The band edge of a layered potential

(a) A particle on the line has H = −d²/dx² + V (ħ²/2m = 1). V is periodic, and each period has layers of widths w = (1/2, 1/2, 1, 1/4) and heights h = (0, 2, 8, 4). Enclose the bottom E₀ of the spectrum.
(b) As in (a), with h = (0, 4, 8, 4).
(c) As in (a), with h = (0, 6, 8, 4).

Bounds are rounded outwards (lower ones down, upper ones up), the free gap is rounded down, and the rank-one test's sum is rounded up. Percentages come from the rounded numbers as printed.

(a) The bottom belongs to a periodic function, and H ≥ V + W′ − W² for any W. The mean of V is μ = (1 + 8 + 1)/(9/4) = 40/9, an upper bound. With W′ = μ − V, W passes the interfaces at 0, 20/9, 31/9, −1/9, 0 plus a constant, so centring it gives E₀ ≥ 40/9 − (16/9)² = 104/81 > 1.283.

On one period −d²/dx² ≥ Δ(1 − |1⟩⟨1|), with Δ ≤ 4π²/(Σw)², the free gap, and |1⟩ the normalized constant. By Cauchy–Schwarz, H ≥ E if E < Δ and Σw/(h + Δ − E) ≤ Σw/Δ. Here 64π²/81 > 15/2 = Δ, and E = 3 passes the rank-one test: 1/9 + 1/13 + 2/25 + 1/34 ≤ 0.2975 ≤ 3/10. So E₀ ≥ 3.

For an upper bound let g be periodic with mean zero and g″ = V − μ, so that ∫Vg = −∫g′². At depth t in each layer, the first-order correction is
  g = 121/432 + 29t/18 − 20t²/9: ∫g′² = 643/1944, ∫g² = 15839/124416
  g = 229/432 − 11t/18 − 11t²/9: ∫g′² = 1573/1944, ∫g² = 33443/622080
  g = −35/432 − 11t/6 + 16t²/9: ∫g′² = 1027/972, ∫g² = 6287/34560
  g = −59/432 + 31t/18 − 2t²/9: ∫g′² = 2701/3888, ∫g² = 2069/414720
In all ∫g′² = 1249/432, ∫g² = 30521/82944 and ∫(V − μ)g² = −12277/233280. So 1 + (4/5)g gives E₀ ≤ 40/9 + (−1249/450 − 12277/364500)/(9/4 + 30521/129600) < 3.315.

So 3.000 ≤ E₀ ≤ 3.315, a gap of 27% of the depth below V's mean (1.15). Numerically (uncertified) E₀ ≈ 3.2907. On the same scale the lower bounds 1.283 and 3.000 miss it by 175% and 25%, and the upper bounds 4.445 and 3.315 by 100% and 2.1%.

(b) The mean of V is μ = (2 + 8 + 1)/(9/4) = 44/9, an upper bound. With W′ = μ − V, W passes the interfaces at 0, 22/9, 26/9, −2/9, 0 plus a constant, so centring it gives E₀ ≥ 44/9 − (14/9)² = 200/81 > 2.469.

Here 64π²/81 > 15/2 = Δ, and E = 17/5 passes the rank-one test: 5/41 + 5/81 + 10/121 + 5/162 ≤ 0.2972 ≤ 3/10. So E₀ ≥ 17/5 = 3.4.

At depth t in each layer, the first-order correction is
  g = 73/216 + 13t/9 − 22t²/9: ∫g′² = 133/486, ∫g² = 2147/17280
  g = 97/216 − t − 4t²/9: ∫g′² = 367/486, ∫g² = 1489/51840
  g = −35/216 − 13t/9 + 14t²/9: ∫g′² = 199/243, ∫g² = 11527/77760
  g = −11/216 + 5t/3 − 4t²/9: ∫g′² = 589/972, ∫g² = 2687/311040
In all ∫g′² = 265/108, ∫g² = 6425/20736 and ∫(V − μ)g² = −5233/29160. So 1 + g gives E₀ ≤ 44/9 + (−265/108 − 5233/29160)/(9/4 + 6425/20736) < 3.861.

So 3.400 ≤ E₀ ≤ 3.861, a gap of 44% of the depth below V's mean (1.05). Numerically (uncertified) E₀ ≈ 3.8385. On the same scale the lower bounds 2.469 and 3.400 miss it by 130% and 42%, and the upper bounds 4.889 and 3.861 by 100% and 2.1%.

(c) The mean of V is μ = (3 + 8 + 1)/(9/4) = 16/3, an upper bound. With W′ = μ − V, W passes the interfaces at 0, 8/3, 7/3, −1/3, 0 plus a constant, so centring it gives E₀ ≥ 16/3 − (3/2)² = 37/12 > 3.083.

Here 64π²/81 > 15/2 = Δ, and E = 11/3 passes the rank-one test: 3/23 + 3/59 + 6/71 + 3/94 ≤ 0.2978 ≤ 3/10. So E₀ ≥ 11/3 > 3.666.

At depth t in each layer, the first-order correction is
  g = 19/48 + 23t/18 − 8t²/3: ∫g′² = 193/648, ∫g² = 76403/622080
  g = 53/144 − 25t/18 + t²/3: ∫g′² = 487/648, ∫g² = 10427/622080
  g = −35/144 − 19t/18 + 4t²/3: ∫g′² = 217/324, ∫g² = 38207/311040
  g = 5/144 + 29t/18 − 2t²/3: ∫g′² = 679/1296, ∫g² = 18743/1244160
In all ∫g′² = 323/144, ∫g² = 38359/138240 and ∫(V − μ)g² = −8719/25920. So 1 + g gives E₀ ≤ 16/3 + (−323/144 − 8719/25920)/(9/4 + 38359/138240) < 4.313.

So 3.666 ≤ E₀ ≤ 4.313, a gap of 62% of the depth below V's mean (1.04). Numerically (uncertified) E₀ ≈ 4.2938. On the same scale the lower bounds 3.083 and 3.666 miss it by 116% and 60%, and the upper bounds 5.334 and 4.313 by 100% and 1.8%.